Moment hierarchy for the spin-1/2 Heisenberg model on the frustrated bilayer J₁–J₂ square lattice, J = (1, 1, 1, 1, 1)

Spins 1/2 sit on the infinite frustrated bilayer J₁–J₂ square lattice. Its 2D cell has two sites (A1, A2), and A1(1,0) is A1 shifted by (1,0) cells. Each cell's 17 bonds form five symmetry classes:
class 1, J₁ = 1: A1–A1(1,0), A1–A1(0,1), A2–A2(1,0), A2–A2(0,1) (in a layer, making separate nets)
class 2, J₂ = 1: A1–A1(1,1), A1–A1(1,−1), A2–A2(1,1), A2–A2(1,−1) (in a layer, making separate nets)
class 3, J₃ = 1: A1–A2 (rungs, making dimers)
class 4, J₄ = 1: A1–A2(1,0), A1–A2(−1,0), A1–A2(0,1), A1–A2(0,−1) (diagonals between the layers, making separate nets)
class 5, J₅ = 1: A1–A2(1,1), A1–A2(1,−1), A1–A2(−1,1), A1–A2(−1,−1) (diagonals between the layers, making separate nets)
H = Σ J Sᵢ·Sⱼ counts each bond once, with ħ = 1. Bound the ground-state energy per site, e.

Bounds and proved ranges are rounded outwards (lower ends down, upper ends up), and a tiny safety margin can shift even round values. Gaps and percentages come from the printed numbers.

Let c₁, c₂, c₃, c₄, c₅ be the means of ⟨S·S⟩ over each class. Then e = 2c₁ + 2c₂ + 0.5 c₃ + 2c₄ + 2c₅. Squares give a first bound. Their four-spin terms cancel by S×S = iS, and an unbonded pair is given its extreme S·S.
Let S be A1's spin, and L₁ the sum over A1(1,0), A1(−1,0), A1(0,1), A1(0,−1), L₂ the sum over A1(1,1), A1(−1,−1), A1(1,−1), A1(−1,1), L₃ the spin of A2, L₄ the sum over A2(1,0), A2(−1,0), A2(0,1), A2(0,−1) and L₅ the sum over A2(1,1), A2(1,−1), A2(−1,1), A2(−1,−1). For U = −1.48 S − 0.13 L₁ − 0.17 L₂ − 0.5 L₃ − 0.13 L₄ − 0.17 L₅ + iS×(0.27 L₁ + 0.33 L₂ + L₃ + 0.27 L₄ + 0.33 L₅) and V = 0.74 + S·(0.27 L₁ + 0.33 L₂ + L₃ + 0.27 L₄ + 0.33 L₅),
  0 ≤ U†·U + V² = 2.1904 + 1.4405 S·L₁ + 1.7473 S·L₂ + 3.92 S·L₃ + 1.4405 S·L₄ + 1.7473 S·L₅ + 0.071575 L₁² + 0.17785 L₁·L₂ + 0.535 L₁·L₃ + 0.14315 L₁·L₄ + 0.17785 L₁·L₅ + 0.110575 L₂² + 0.665 L₂·L₃ + 0.17785 L₂·L₄ + 0.22115 L₂·L₅ + L₃² + 0.535 L₃·L₄ + 0.665 L₃·L₅ + 0.071575 L₄² + 0.17785 L₄·L₅ + 0.110575 L₅².
On average S·L₁ = 4c₁, S·L₂ = 4c₂, S·L₃ = c₃, S·L₄ = 4c₄, S·L₅ = 4c₅, L₁² ≤ 4 + 8c₂, L₁·L₂ ≤ 2 + 8c₁, L₁·L₃ = 4c₄, L₁·L₄ ≤ 1 + 4c₃ + 8c₅, L₁·L₅ ≤ 2 + 8c₄, L₂² ≤ 6, L₂·L₃ = 4c₅, L₂·L₄ ≤ 2 + 8c₄, L₂·L₅ ≤ 3 + 4c₃, L₃² = 0.75, L₃·L₄ = 4c₁, L₃·L₅ = 4c₂, L₄² ≤ 4 + 8c₂, L₄·L₅ ≤ 2 + 8c₁ and L₅² ≤ 6, so 10.7476 c₁ + 10.7944 c₂ + 5.3772 c₃ + 10.7476 c₄ + 10.7944 c₅ ≥ −7.0693.
Multiplying by 0.1861 gives e ≥ −1.3156 + R, with the remainder R = −0.00013 c₁ − 0.00884 c₂ − 0.5007 c₃ − 0.00013 c₄ − 0.00884 c₅ (rounded away from zero). Since c₁ ≤ 1/4, c₂ ≤ 1/4, c₃ ≤ 1/4, c₄ ≤ 1/4 and c₅ ≤ 1/4, R ≥ −0.12966. So e ≥ −1.4453.

Any state bounds e from above. These repeat a unit along the given cell vectors, perhaps with commuting or disjoint gates on top, so that interval arithmetic can evaluate them on the infinite lattice.
optimized unit | repeated by | e ≤
four unentangled spins | (1,0) (0,2) | −0.875 + 10⁻⁶
four spins with 34 commuting gates exp(−iθSᶻSᶻ), one a bond, in local axes | (1,0) (0,2) | −1.0242
one 16-site cluster | (2,2) (2,−2) | −0.9753
one 16-site cluster joined by four 4-site gates | (2,2) (2,−2) | −1.0033

The matrix ⟨P†Q⟩ over any list of operators is positive semidefinite in every state. A ground state averaged over symmetries keeps its energy, so entries can be equated under translations and 16 point operations, and many vanish or coincide by spin symmetries and time reversal. Optimizing over the remaining entries, or moments, is a semidefinite program, whose dual certificate is verified in interval arithmetic. The list is centred on A1, with 1 included, and reach is the sum of an operator's sites' distances from the centre, in bonds. For example, with A1, A1(1,0), A1(1,1) as sites 0 to 2, the matrix's real part, summed over components, includes
P \ Q | S₀ | S₁ | S₂ | iS₀×S₁ | iS₀×S₂
S₀ | 3/4 | c₁ | c₂ | −c₁ | −c₂
S₁ | c₁ | 3/4 | c₁ | c₁ | 0
S₂ | c₂ | c₁ | 3/4 | 0 | c₂
iS₀×S₁ | −c₁ | c₁ | 0 | 3/8 − (1/2)c₁ | (1/2)c₁
iS₀×S₂ | −c₂ | 0 | c₂ | (1/2)c₁ | 3/8 − (1/2)c₂

rung | operators added (how many) | moments | e ≥ | relative gap to −1.0242 | uncertified c₁, c₂, c₃, c₄, c₅ | seconds
1 | Sᵢ to reach 1 (18) | 11 | −2.6251 | 156% | 0.000, −0.750, 0.750, 0.000, −0.750 | <0.1
2 | Sᵢ to reach 2 (50) | 29 | −2.6251 | 156% | 0.000, −0.750, 0.750, 0.000, −0.750 | <0.1
3 | Sᵢ·Sⱼ on bonds to reach 2 (89) | 167 | −1.4481 | 41% | −0.016, −0.378, 0.250, −0.016, −0.378 | 0.1
4 | Sᵢ×Sⱼ on bonds to reach 2 (89) | 334 | −1.1676 | 14% | −0.021, −0.302, 0.250, −0.021, −0.302 | 0.4
5 | rank-2 SᵢSⱼ on bonds to reach 2 (89) | 334 | −1.1676 | 14% | −0.022, −0.302, 0.250, −0.022, −0.302 | 0.5
6 | products of spins two steps apart to reach 2 (288) | 1369 | −1.1280 | 10% | −0.022, −0.291, 0.250, −0.022, −0.291 | 4
7 | Sᵢ to reach 5 (242); Sᵢ·Sⱼ on bonds to reach 4 (313); rank-2 SᵢSⱼ on bonds to reach 3 (217) | 3602 | −1.1012 | 7.5% | −0.020, −0.287, 0.250, −0.020, −0.287 | 45
Rank 2 is the symmetric traceless part of the tensor product, and pairs two steps apart get all three products. The levels of a four-arm star require 4c₂ ≥ −1.5, but rungs 1, 2 and 3 have −3.000, −3.000 and −1.512. Rung 4 has −1.208.

Starting from rung 6's −1.1280, each group of operators is either dropped or extended by one shell, and the extensions' gains were used to choose rung 7:
operators | e ≥ if dropped | next reach (how many) | moments | e ≥ if extended
Sᵢ | −1.1280 | 3 (98) | 1395 | −1.1103
Sᵢ·Sⱼ on bonds | −1.1280 | 3 (217) | 1928 | −1.1280
Sᵢ×Sⱼ on bonds | −1.1280 | 3 (217) | 2465 | −1.1137
rank-2 SᵢSⱼ on bonds | −1.1280 | 3 (217) | 3000 | −1.1280
products of spins two steps apart | −1.1676 | 3 (864) | 3158 | −1.1261
Dropping products of spins two steps apart costs most, 0.0396 or 38% of that rung's gap. Of the extensions that were run, that of Sᵢ gains most, 0.0177 or 17% of that rung's gap. Adding Sᵢ·Sⱼ on bonds gained 1.177 at first, but none of that is lost by dropping them now.

Rung 7 raises the −1.4453 worked out above to −1.1012, with a separate certificate that isn't printed. So −1.1012 ≤ e ≤ −1.0242, which is 0.1492 to 0.2262 below the unentangled state's −0.875. Diagonalizing 20 sites with periods (3,−1) (1,3) gives an uncertified −0.6250, which the upper bound rules out for the infinite lattice. Minimizing and maximizing a mean under rung 6 and e ≤ −1.0242 bounds it too.
symmetry-averaged mean | rung 7, uncertified | best trial state | proved range
c₁ | −0.020 | −0.010 | −0.109 to 0.046
c₂ | −0.287 | −0.277 | −0.350 to −0.163
c₃ | 0.250 | 0.250 | not run
c₄ | −0.020 | −0.010 | not run
c₅ | −0.287 | −0.277 | −0.350 to −0.163
S·S on A1–A1(2,0) (2 steps) | 0.221 | not run | ≥ 0.096
S·S on A1–A1(2,1) (2 steps) | 0.016 | not run | −0.047 to 0.117
S·S on A1–A1(3,0) (3 steps) | −0.018 | not run | ≥ −0.400
S·S on A1–A1(3,1) (3 steps) | −0.213 | not run | not run
S·S on A1–A1(4,0) (4 steps) | 0.217 | not run | not run

At other values of J₄, rung 6 and a state with commuting gates, its repeating unit and angles chosen afresh for each row, give these bounds, beside some of the rung's uncertified means:
J₄ | e ≥ | e ≤ | relative gap | c₄ | S·S on A1–A1(2,0)
0.25 | −1.1183 | −1.0258 | 9.0% | 0.01 | 0.23
0.5 | −1.1166 | −1.0219 | 9.3% | −0.002 | 0.23
0.75 | −1.1197 | −1.0212 | 9.6% | −0.01 | 0.23
1.25 | −1.1419 | −1.0316 | 11% | −0.03 | 0.23
1.5 | −1.1628 | −1.0443 | 11% | −0.05 | 0.22
2 | −1.2417 | −1.0932 | 14% | −0.13 | 0.19